Three biased qubits on a triangle with XX coupling, and one mode with transverse coupling

With Pauli matrices X, Y, Z and an untruncated oscillator a, in units of a's quantum,
H = 0.25(X₁ + Z₁ + X₂ + Z₂ + X₃ + Z₃) − 0.5(X₁X₂ + X₁X₃ + X₂X₃) + a†a + (0.5(X₁ + X₃) − X₂)(a + a†).
Bound the ground energy E from below, by sums of squares and by constraints on the ground state's moments.

Bounds are rounded outwards (lower ones down, upper ones up). Gaps and percentages come from the printed numbers.

H is real and commutes with the relabelling (3 → 1, 1 → 3). A Ritz state with up to 25 quanta gives E ≤ −3.79231959, which is S ≈ 1.47 below the uncoupled level at −2.325. Dropping the square A†A with A = 0.5(X₁ + X₃) − X₂ + a leaves −1.5 + 0.25(X₁ + Z₁ + X₂ + Z₂ + X₃ + Z₃) + 0.5(X₁X₂ + X₂X₃) − X₁X₃, so E ≥ −3.8275, a gap of 0.024 S.

Any other squares A†A may be dropped too, if what remains acts on the qubits alone. Letting A combine a, a† and qubit operators of the same symmetry gives −3.7952, closing 92% of that gap. Further terms in A, the best pair first, with the runners-up in brackets:
X₁X₂X₃a and X₁X₂X₃a†: −3.79245, 99.6% closed (in their place, the pair with X₂a would reach about −3.79289 and that with X₁X₃a −3.79381).

Allowing every A that is linear in the oscillator is the same as minimizing ⟨H⟩ over moments of degree 2 with all ⟨A†A⟩ ≥ 0, and gives −3.7923209. An eigenstate also has ⟨[H, O]⟩ = 0.
A ground state has ⟨O†[H, O]⟩ ≥ 0 as well, since O cannot lower its energy. One case limits the fourth moment:
O = a²: ⟨X₁a†²a + X₃a†²a − 2X₂a†²a + 2a†²a²⟩ ≤ 0.

In the table O runs over the products whose commutator fits the degree, and ⟨Oᵢ†[H, Oⱼ]⟩ is a positive matrix. A row keeps the bound from a subset of its constraints if that came out higher.
constraints | moments | lower bound | gap/S | time
degree 2: squares | 127 | −3.7923209 | 8.9e-7 | 30 ms
and [H, O] | 127 | −3.79231983 | 1.6e-7 | 40 ms
and O†[H, O] | 127 | −3.79231983* | 1.6e-7 | 0.4 s
degree 4: squares alone | 311 | −3.7923209 | 8.9e-7 | 0.2 s
and O†[H, O] for O = a² | 311 | −3.79232000 | 2.8e-7 | 0.3 s
and [H, O] | 311 | −3.79231966 | 4.8e-8 | 0.4 s
and O†[H, O] | 311 | −3.79231966* | 4.8e-8 | 7 s
*Proved, but the solver was too inaccurate to tell whether these constraints give more.
Squares of degree 4 alone gain nothing, as their quartic terms cannot cancel. The solver's residuals are bounded with the ground state's ‖aᵏψ‖ ≤ 2ᵏ, which follows from taking those powers for O.

With ⟨H⟩ held below the Ritz bound, the sixth row encloses these moments of the equal mixture of ground states:
moment | first row's optimum (uncertified) | proved
⟨X₁⟩ | −0.993 | [−0.9930, −0.9929]
⟨Z₁⟩ | −0.116 | [−0.1162, −0.1161]
⟨X₂⟩ | 0.993 | [0.9930, 0.9931]
⟨Z₂⟩ | −0.106 | [−0.1064, −0.1063]
⟨X₁X₂⟩ | −0.986 | [−0.9861, −0.9860]
⟨X₁X₃⟩ | 0.986 | [0.9860, 0.9861]
⟨X₁a⟩ | −1.973 | [−1.9735, −1.9734]
⟨X₂a⟩ | 1.976 | [1.9755, 1.9756]
⟨a²⟩ | 3.949 | [3.9489, 3.9491]